Lower bounds from spin-reflection positivity for an 11-site piece of the triangular lattice in the attractive Hubbard model

The sites, with one orbital each, lie on a triangular grid:

   1           2
 3   4   5   6   7   8
       9  10      11

The 16 nearest-neighbour bonds are 3–4–5–6–7–8, 9–10, 1–3, 1–4, 2–6, 2–7, 4–9, 5–9, 5–10, 6–10, 7–11 and 8–11. The Hamiltonian is H = −t Σ hᵢⱼ + U Σ nᵢ↑nᵢ↓, where hᵢⱼ = Σσ (c†ᵢσ cⱼσ + h.c.) hops along a bond. Here t = 1 and U = −1, so energies are in units of t.

E(N) is the lowest energy of this finite lattice model with N electrons. We certify E(4) and its even neighbours.

Bounds are rounded outwards (lower ones down, upper ones up), unless marked ≈. Differences and percentages come from the printed numbers.

Every multiplet of 4 electrons has a state with two of each spin. Its amplitudes form a 55×55 matrix W, indexed by the up and down occupations a and b. H acts as L(W) = TW + WT + D∘W, where T is the one-body operator for two spinless fermions, ∘ multiplies entries and D(a, b) = −a·b. So D is minus a Gram matrix.

Replacing a Hermitian W by |W| can't raise that term and changes no other, so some lowest state has W₀ ⪰ 0 (Lieb). If W ≻ 0 and L(W) ⪰ eW, then E(4) tr(W₀W) = tr(W₀L(W)) ≥ e tr(W₀W). This matrix form of Barta's bound needs only 55×55 factorizations for 3,025 amplitudes. The one-electron levels are −3.2454, −2.4605, −1.7053, −0.8516, 0.3140, 0.7618, 1 (twice), 1.4340, 1.8367 and 1.9161. W = 1 has L(W) = 2T − 2, so the lowest two give e ≈ 2×(−5.7059) − 2 = −13.4118. The best determinant found gives −11.84455 and a converged Lanczos vector −11.89307. Errors below are measured from the latter, as shares of the correlation energy between the two, 0.04852.

The matrix exp(−βT) is a number-projected BCS state, and multiplying its entries by exp(−gD), a Gutzwiller factor, keeps it positive. With tr W² = 1 and δ = 10⁻⁷ added to the diagonal, the largest e and the Rayleigh quotient bracket E(4) (a dash is below −100):

β | g = 0 | g = 0.05 | g = 0.1 | g = 0.2 | g = 0.3
0.3 | [−12.41, −8.0] | [−12.44, −7.8] | [−12.46, −7.6] | [−12.51, −7.2] | [−12.56, −6.8]
0.5 | [−12.16, −10.1] | [−12.18, −10.0] | [−12.21, −9.8] | [−12.25, −9.5] | [−12.30, −9.1]
0.7 | [−12.06, −11.04] | [−12.06, −10.97] | [−12.08, −10.8] | [−12.12, −10.6] | [−12.16, −10.4]
1.5 | [–, −11.73] | [−31, −11.75] | [−14.3, −11.75] | [−11.964, −11.72] | [−12.00, −11.62]
3 | [–, −11.838] | [−39, −11.864] | [−25, −11.879] | [−28, −11.870] | [−30, −11.806]
10 | [–, −11.836] | [−68, −11.863] | [−60, −11.878] | [−80, −11.873] | [−98, −11.815]

The best lower bound here, at β = 1.5 and g = 0.2, errs by 146%, and the best upper bound, at β = 3 and g = 0.1, by 29%. The latter state's own lower bound is worse than that of W = 1. Lanczos vectors grown from W = 1 needn't be positive, so δ is tuned for their lower bounds.

steps | least eigenvalue of W | δ | E(4) ≥ | error | E(4) ≤ | error
4 | −0.04 | 0.1 | −12.16 | 550% | −10.951 | >1000%
8 | −0.02 | 0.1 | −12.04 | 303% | −11.859 | 70%
12 | −2×10⁻⁴ | 0.01 | −11.958 | 134% | −11.89261 | 0.95%
16 | −5×10⁻⁵ | 0.003 | −11.907 | 29% | −11.89304 | 0.062%

After 51 Lanczos steps, W's eigenvalues begin 0.995, 0.064, 0.042, 0.037 and 0.030. With δ = 10⁻⁷ it proves −11.89308 ≤ E(4) ≤ −11.89307, in 0.02 s. Other sectors go the same way.

N | size of W | free electrons | E(N) ≥ | E(N) ≤ | E(N) − E(N − 2)
2 | 11 | −6.4908 | −6.6607 | −6.6606 | –
4 | 55 | −11.4118 | −11.8931 | −11.8930 | [−5.2325, −5.2323]
6 | 165 | −14.8224 | −15.7808 | −15.7807 | [−3.8878, −3.8876]
8 | 330 | −16.5256 | −18.1353 | −18.1352 | [−2.3546, −2.3544]

So at N = 4 the next pair costs 1.3445 to 1.3449 more than the last, against 1.5104 for free electrons.